The order of the low levels of LiHeH₂⁵⁺ (line with spacings R, 2R/3 and R, R = 1.25 bohr)

Two electrons move in the continuum around fixed nuclei: Li, He, H(1) and H(2) lie on a line in that order, with spacings R, 2R/3 and R, where R = 1.25. In atomic units Ĥ = h₁ + h₂ + 1/r₁₂, with h = −∇²/2 − 3/r_Li − 2/r_He − 1/r_H(1) − 1/r_H(2). Energies omit the nuclear repulsion, 2/0.8333 + 1/1.25 + 6/1.25 + 2/2.0833 + 3/2.0833 + 3/3.3333 ≈ 11.300. The point group is C∞v, of whose rotations about the z axis only multiples of 45° are used to sort the states. Levels are numbered 1¹Σ⁺, 2¹Σ⁺, … in each sector. How much of their order can be proved?

Bounds are rounded outwards (lower ones down, upper ones up). Gaps come from the printed numbers.

The states of h below −1.1 are counted by the eigenvalues above 1 of its Birman–Schwinger kernel. Expanding that in 2024 Sturmians, with a bound on the rest, shows that eigenvalue number 32 is at most 0.98, so there are only 31: 11×σ + 6×π + 3×δ + φ. Gaussian orbitals |i⟩ approximate those, and 5×σ + 3×π + δ more allow for correlation. Bounds on their residuals prove h ≥ Σ eᵢ|i⟩⟨i| − 1.1(1 − P), where P projects on all 44. These are the main ones used below, with their radius about the centre of charge, their mean inverse distance from each kind of centre (which shows where they sit) and their e:

orbital | √⟨r²⟩ | ⟨1/r_Li⟩ | ⟨1/r_He⟩ | ⟨1/r_H(1)⟩ | ⟨1/r_H(2)⟩ | e
1σ | 1.14 | 2.70 | 1.04 | 0.57 | 0.33 | −7.039
2σ | 0.891 | 1.13 | 2.03 | 1.22 | 0.49 | −5.611
3σ | 1.60 | 0.62 | 0.95 | 1.27 | 0.92 | −3.519
1π | 1.44 | 0.81 | 0.86 | 0.63 | 0.38 | −3.342
4σ | 2.0 | 0.79 | 0.65 | 0.50 | 0.32 | −2.724
5σ | 2.2 | 0.69 | 0.68 | 0.67 | 0.66 | −2.506

Without repulsion a configuration has its bare energy, the sum of its e. A state with an electron outside P is only known to lie above −7.039 − 1.1 = −8.139, a ceiling on every bound from these orbitals. Bazley's projection restores part of the repulsion: by Cauchy–Schwarz, 1/r₁₂ is at least the operator that is (Q r₁₂ Q)⁻¹ on a set Q of configurations and 0 elsewhere, so that replacement lowers every level. Here Q holds all 1936 products, and the true Ĥ in the same space gives upper bounds (160 s). Each gap is relative to the level's distance below the one-electron ion at −7.033.

level | leading configuration (uncertified) | its bare energy | lower | upper | gap
1¹Σ⁺ | (1σ)² 87% | −7.039 − 7.039 = −14.078 | −12.727 | −12.641 | 1.5%
1³Σ⁺ | 1σ 2σ 99% | −7.039 − 5.611 = −12.650 | −11.933 | −11.913 | 0.41%
2¹Σ⁺ | 1σ 2σ 84% | −7.039 − 5.611 = −12.650 | −11.522 | −11.411 | 2.5%
3¹Σ⁺ | (2σ)² 94% | −5.611 − 5.611 = −11.222 | −10.089 | −10.001 | 3.0%
2³Σ⁺ | 1σ 3σ 96% | −7.039 − 3.519 = −10.558 | −10.036 | −10.019 | 0.57%
4¹Σ⁺ | 1σ 3σ 90% | −7.039 − 3.519 = −10.558 | −9.962 | −9.923 | 1.3%
1³Π | 1σ 1π 96% | −7.039 − 3.342 = −10.381 | −9.690 | −9.674 | 0.61%
1¹Π | 1σ 1π 92% | −7.039 − 3.342 = −10.381 | −9.624 | −9.596 | 1.1%
3³Σ⁺ | 1σ 4σ 96% | −7.039 − 2.724 = −9.763 | −9.179 | −9.162 | 0.80%
5¹Σ⁺ | 1σ 4σ 89% | −7.039 − 2.724 = −9.763 | −9.126 | −9.087 | 1.9%
4³Σ⁺ | 1σ 5σ 89% | −7.039 − 2.506 = −9.545 | −8.989 | −8.966 | 1.2%

The same calculation puts every other level at −8.937 or above, so exactly 5·1 + 1·2 + 4·3 + 1·6 = 25 states lie lower, counting each level's spin and spatial degeneracy. The proved order is 1¹Σ⁺ < 1³Σ⁺ < 2¹Σ⁺ < {3¹Σ⁺, 2³Σ⁺} < 4¹Σ⁺ < 1³Π < 1¹Π < 3³Σ⁺ < 5¹Σ⁺ < 4³Σ⁺, with overlapping enclosures in braces.

Separate Temple–Lehmann bounds with correlated Gaussians narrow 1¹Σ⁺ to [−12.647242, −12.647135], 1³Σ⁺ to [−11.9142979, −11.9142359], 2¹Σ⁺ to [−11.4211, −11.4198], 3¹Σ⁺ to [−10.0146, −10.0094], 4¹Σ⁺ to [−9.9351, −9.9275] and 1³Π to [−9.676704, −9.675748]. That sharpens the order to 1¹Σ⁺ < 1³Σ⁺ < 2¹Σ⁺ < 2³Σ⁺ < 3¹Σ⁺ < 4¹Σ⁺ < 1³Π < 1¹Π < 3³Σ⁺ < 5¹Σ⁺ < 4³Σ⁺.

Where one configuration makes up at least half of both a triplet and a singlet of the same symmetry, the best of these enclosures test Hund's rule. The means are those of the pure configuration in each spin:

configuration | levels | ⟨r₁₂⟩ | ⟨1/r₁₂⟩ | singlet − triplet | lower level
1σ 2σ | 1³Σ⁺, 2¹Σ⁺ | 1.52, 1.19 | 0.743, 1.23 | [0.4931359, 0.4944979] | triplet
1σ 3σ | 2³Σ⁺, 4¹Σ⁺ | 2.21, 2.17 | 0.560, 0.674 | [0.0839, 0.1085] | triplet
1σ 1π | 1³Π, 1¹Π | 1.58, 1.47 | 0.743, 0.878 | [0.051748, 0.080704] | triplet
1σ 4σ | 3³Σ⁺, 5¹Σ⁺ | 1.85, 1.83 | 0.625, 0.733 | [0.036, 0.092] | triplet